12 repelling beads joined by 11 springs into a tree

Classical beads a to l move in three dimensions. Each of the springs ab, bc, bl, cd, cf, ch, cj, ck, de, fg, hi has the energy r²/2, and each of the 66 pairs of beads adds 1/r, r being their distance. Springs can cross. Enclose the lowest energy E₀.

Bounds are rounded outwards (lower ones down, upper ones up), the best c down, and energies in other dimensions up. Unless stated otherwise, gaps come from the printed bounds.

For any w > 0, 1/r ≥ m(w) − wr²/2 with m = (3/2)w^(1/3), and equality at w = 1/r³. Giving each pair a weight w leaves Σ m(w) plus a quadratic form in the positions, with the matrix Ω = L − L(w), where L is the springs' graph Laplacian and L(w) that of the weights. So Ω ⪰ 0 proves E₀ ≥ Σ m(w).

Equal weights. The degrees are 1, 3, 6, 2, 1, 2, 1, 2, 1, 1, 1, 1, and det(λ − L) = λ(λ − 1)²(λ² − 3λ + 1)²(λ⁵ − 14λ⁴ + 63λ³ − 110λ² + 68λ − 12). Its lowest nonzero root, 0.29495, must cover the eigenvalue 12w of L(w), so w = 0.02457 (rounded down) and E₀ ≥ 28.78.

Paths. There are 11, 21, 25, 9 pairs at graph distances D = 1, 2, 3, 4. Try w = c/D³. By Cauchy–Schwarz a pair's r² is at most D times the sum of r² along a shortest path, so it loads each spring there by c/D², shared equally among such paths. The loads, divided by c, are
bc: 1 + 7/4 + 13/9 + 6/16 = 4.5694
cd cf ch: 1 + 6/4 + 9/9 + 4/16 = 3.75
cj ck: 1 + 5/4 + 5/9 = 2.8056
ab bl: 1 + 2/4 + 5/9 + 3/16 = 2.2431
de fg hi: 1 + 1/4 + 5/9 + 4/16 = 2.0556
Loads up to 1 keep Ω ⪰ 0, so c ≈ 0.2188. The unrounded c gives m ≈ 0.9039, 0.4520, 0.3013, 0.2260 and E₀ ≥ 29.00. Testing Ω directly allows c = 0.3461, for 33.78.

Free weights. E is convex in the Gram matrix of the beads, so its minimum in 11 dimensions is easy to find, and its unrounded distances give the best w, here rounded down.
pairs | D | r | w | m | r in 3D
ab bl | 1 | 1.294 | 0.461 | 1.1588 | 1.29–1.30
bc | 1 | 1.964 | 0.131 | 0.7618 | 2.02
cd cf ch | 1 | 1.715 | 0.198 | 0.8743 | 1.71–1.77
cj ck | 1 | 1.382 | 0.378 | 1.0846 | 1.35
de fg hi | 1 | 1.243 | 0.521 | 1.2070 | 1.25
ac cl | 2 | 3.051 | 0.0352 | 0.4916 | 3.12
al | 2 | 1.735 | 0.191 | 0.8638 | 1.69
bd bf bh | 2 | 3.005 | 0.0368 | 0.4989 | 2.94–3.68
bj bk | 2 | 2.562 | 0.0594 | 0.5853 | 2.28
ce cg ci | 2 | 2.958 | 0.0386 | 0.5069 | 2.96–3.02
df dh fh | 2 | 2.680 | 0.0519 | 0.5595 | 2.45–2.57
dj dk fj fk hj hk | 2 | 2.331 | 0.0789 | 0.6434 | 2.02–3.06
jk | 2 | 2.143 | 0.101 | 0.6986 | 2.04
ad af ah dl fl hl | 3 | 3.947 | 0.0162 | 0.3795 | 3.64–4.86
aj ak jl kl | 3 | 3.519 | 0.0229 | 0.4260 | 3.00–3.45
be bg bi | 3 | 4.066 | 0.0148 | 0.3683 | 3.96–4.89
dg di ef eh fi gh | 3 | 3.733 | 0.0192 | 0.4017 | 3.46–3.62
ej ek gj gk ij ik | 3 | 3.406 | 0.0253 | 0.4404 | 3.06–4.30
ae ag ai el gl il | 4 | 4.890 | 0.00855 | 0.3067 | 4.43–6.10
eg ei gi | 4 | 4.622 | 0.0101 | 0.3242 | 4.27–4.42
Ω has the diagonal 0.193, 1.673, 4.333, 0.912, 0.299, 0.912, 0.299, 0.912, 0.299, 0.103, 0.103, 0.193, and exact elimination finds only the positive pivots 0.193, 0.166, 0.753, 0.631, 0.003, 0.453, 0.001, 0.04, 0.0005, 0.001, 0.0006. So E₀ ≥ 36.71. Weights of 14 digits (0.01 s) give 36.73, and with the best of 150 descents in 3D,
36.73 ≤ E₀ ≤ 37.11.

Relative to the upper bound, the gap is 22% with equal weights, 22% with paths, 9.0% with the best c and 1.0% with free weights. The relaxed optimum spans 6 dimensions (numerically), with Σx² = 24.9, 14.3, 14.3, 3.11, 2.30, 1.50 along its principal axes. The trial has Σx² = 32.7, 15.2, 14.2. Of the gap, from unrounded values, 0.2% is the quadratic form Ω, and the tangents lose 99.8%, led by the rows of dj (39.0%), ej (18.3%) and ad (8.8%). The best energies found in 1D (50.60) and in 2D (38.01) obey the same bound.